Relaxation rate of a kinetically constrained three-state chain

In equilibrium the sites of an infinite chain independently hold 0, 1 or 2, with probabilities 1/4, 1/2 and 1/4. Site i is redrawn at rate 1 in the surroundings 0·1, 1·0, 2·1 and at rate 2 in the surroundings 0·2, 1·1, 1·2, 2·2 (the dot is site i), and is frozen otherwise. Bound the generator's gap Δ.

All bounds are rounded outwards (lower ones down, upper ones up). The percentage width comes from the printed bounds.

Minus the generator is H = Σhᵢ, where hᵢ = g(1 − average over site i), and the rate g depends on the context, which is written with a dot for that site. A site with 1 on its right is always mobile, so that string can spread to free any site, and only constants are invariant.

On 2 free sites (in parentheses) between fixed ones, the slowest blocks of H are
0(01,02,10,11,12,21,22)0 (and 1 more with this spectrum): [[3,0,0,−2,0,−1,0], [0,6,0,0,−4,0,−2], [0,0,3,−2,−1,0,0], [−1,0,−1,4,−1,−1,0], [0,−2,−1,−2,7,0,−2], [−1,0,0,−2,0,3,0], [0,−2,0,0,−4,0,6]]/4, characteristic polynomial x(x − 1)(x − 2)(8x⁴ − 40x³ + 64x² − 38x + 7), eigenvalues 0, 0.342, 0.710, 1, 1.43, …
1(00,01,02,10,11,12,20,21,22)0: [[3,0,0,−2,0,0,−1,0,0], [0,6,0,0,−4,0,0,−2,0], [0,0,6,0,0,−4,0,0,−2], [−1,0,0,5,−2,−1,−1,0,0], [0,−2,0,−1,6,−1,0,−2,0], [0,0,−2,−1,−2,7,0,0,−2], [−1,0,0,−2,0,0,3,0,0], [0,−2,0,0,−4,0,0,6,0], [0,0,−2,0,0,−4,0,0,6]]/4, characteristic polynomial x(x − 1)(x − 2)²(x² − 3x + 1)(8x³ − 32x² + 35x − 8), eigenvalues 0, 0.309, (3 − √5)/2, 1, 1.43, …

Upper bounds. A test function Σₓe^(ikx)uₓ gives Δ ≤ f/S, its Dirichlet form over its variance, per site. Below, [w] is 1 where the string w occurs and 0 elsewhere. For u = [000] at k = 0, f sums probability × rate × |change|² over one direction of each move that contributes: 00(1→0)1 1/64 × 1/4 × 1; 00(1→0)2 1/128 × 1/2 × 1; 00(2→0)1 1/128 × 1/4 × 1; 00(2→0)2 1/256 × 1/2 × 1; 1(1→0)00 1/64 × 1/4 × 1; 1(2→0)00 1/128 × 1/4 × 1. S is the Fourier sum of the covariances at all distances. The best few distinct bounds from each length of string, with k the best multiple of π/2 or π/3 for each u:
u | mean | covariance at distance 0, 1, … | k | S | f | Δ ≤
[0] | 1/4 | 3/16 | 0 | 3/16 | 33/128 | 11/8
[00] | 1/16 | 15/256, 3/256 | 0 | 21/256 | 9/128 | 6/7
[20] | 1/16 | 15/256, −1/256 | π | 17/256 | 9/128 | 18/17
[000] | 1/64 | 63/4096, 15/4096, 3/4096 | 0 | 99/4096 | 9/512 | 8/11
[200] | 1/64 | 63/4096, −1/4096, −1/4096 | π/2 | 65/4096 | 9/512 | 72/65
Optimizing u on 1, 2, 3, 4, 5 sites (2, 6, 18, 54, 162 parameters, 0.1 s) gives Δ ≤ 11/8, 0.792, 0.568, 0.472, 0.419 at k = 0.

Lower bounds. Let εₘ be the least nonzero level of m consecutive terms with the worst fixed boundary. Terms more than 1 apart commute, so their products are ≥ 0, and ‖h‖ ≤ 2. Squaring the block and adding its translates, as Knabe did, then gives Δ ≥ (mεₘ − 2)/(m − 1), which no length below makes positive. More flexibly, a semidefinite program makes Σᵢⱼhᵢhⱼ/(m − |i − j|) − γΣhᵢ/m + Y⊗1 − 1⊗Y ≥ 0 on the block, where Y acts on the excited states of m − 1 terms, within each class of strings that they connect. Over all translates Y cancels and only distant products are missing, so H² ≥ γH and Δ ≥ γ.
m | largest matrix | εₘ ≥ | that boundary | unknowns in Y | γ | seconds
2 | 9 | 0.3092 | 1…0 | 21 | fails (≈ −0.16) | 0.03
3 | 27 | 0.1715 | 1…0 | 294 | 0.0653 | 0.1
4 | 81 | 0.1290 | 1…0 | 3057 | 0.0689 | 6
5 | 243 | 0.1088 | 1…0 | – | not run | 0.2

What mattered at m = 3. Each version of that inequality is limited by a worst block state (uncertified), whose products at distance 0, 1, … add up to about the best γ, in units of its energy. With Y = 0 it has 19, 57, 24% of its energy on successive terms, whereas Y forces equal shares.
version | % of its energy in the leading contexts | products by distance | γ
Y = 0 | 1·0: 85, 1·2: 9, 1·1: 5, the rest: 1 | 1.141, −1.465, 0.088 | none
no products beyond distance 1 | 1·0: 83, 1·1: 9, 2·1: 3, 0·1: 3, the rest: 2 | 1.105, −1.193 | none
full | 1·0: 90, 1·1: 4, 0·1: 2, 2·1: 2, the rest: 2 | 1.0642, −1.0893, 0.0904 | 0.0653

So 0.0689 ≤ Δ ≤ 0.419, a width of 84% of the upper bound.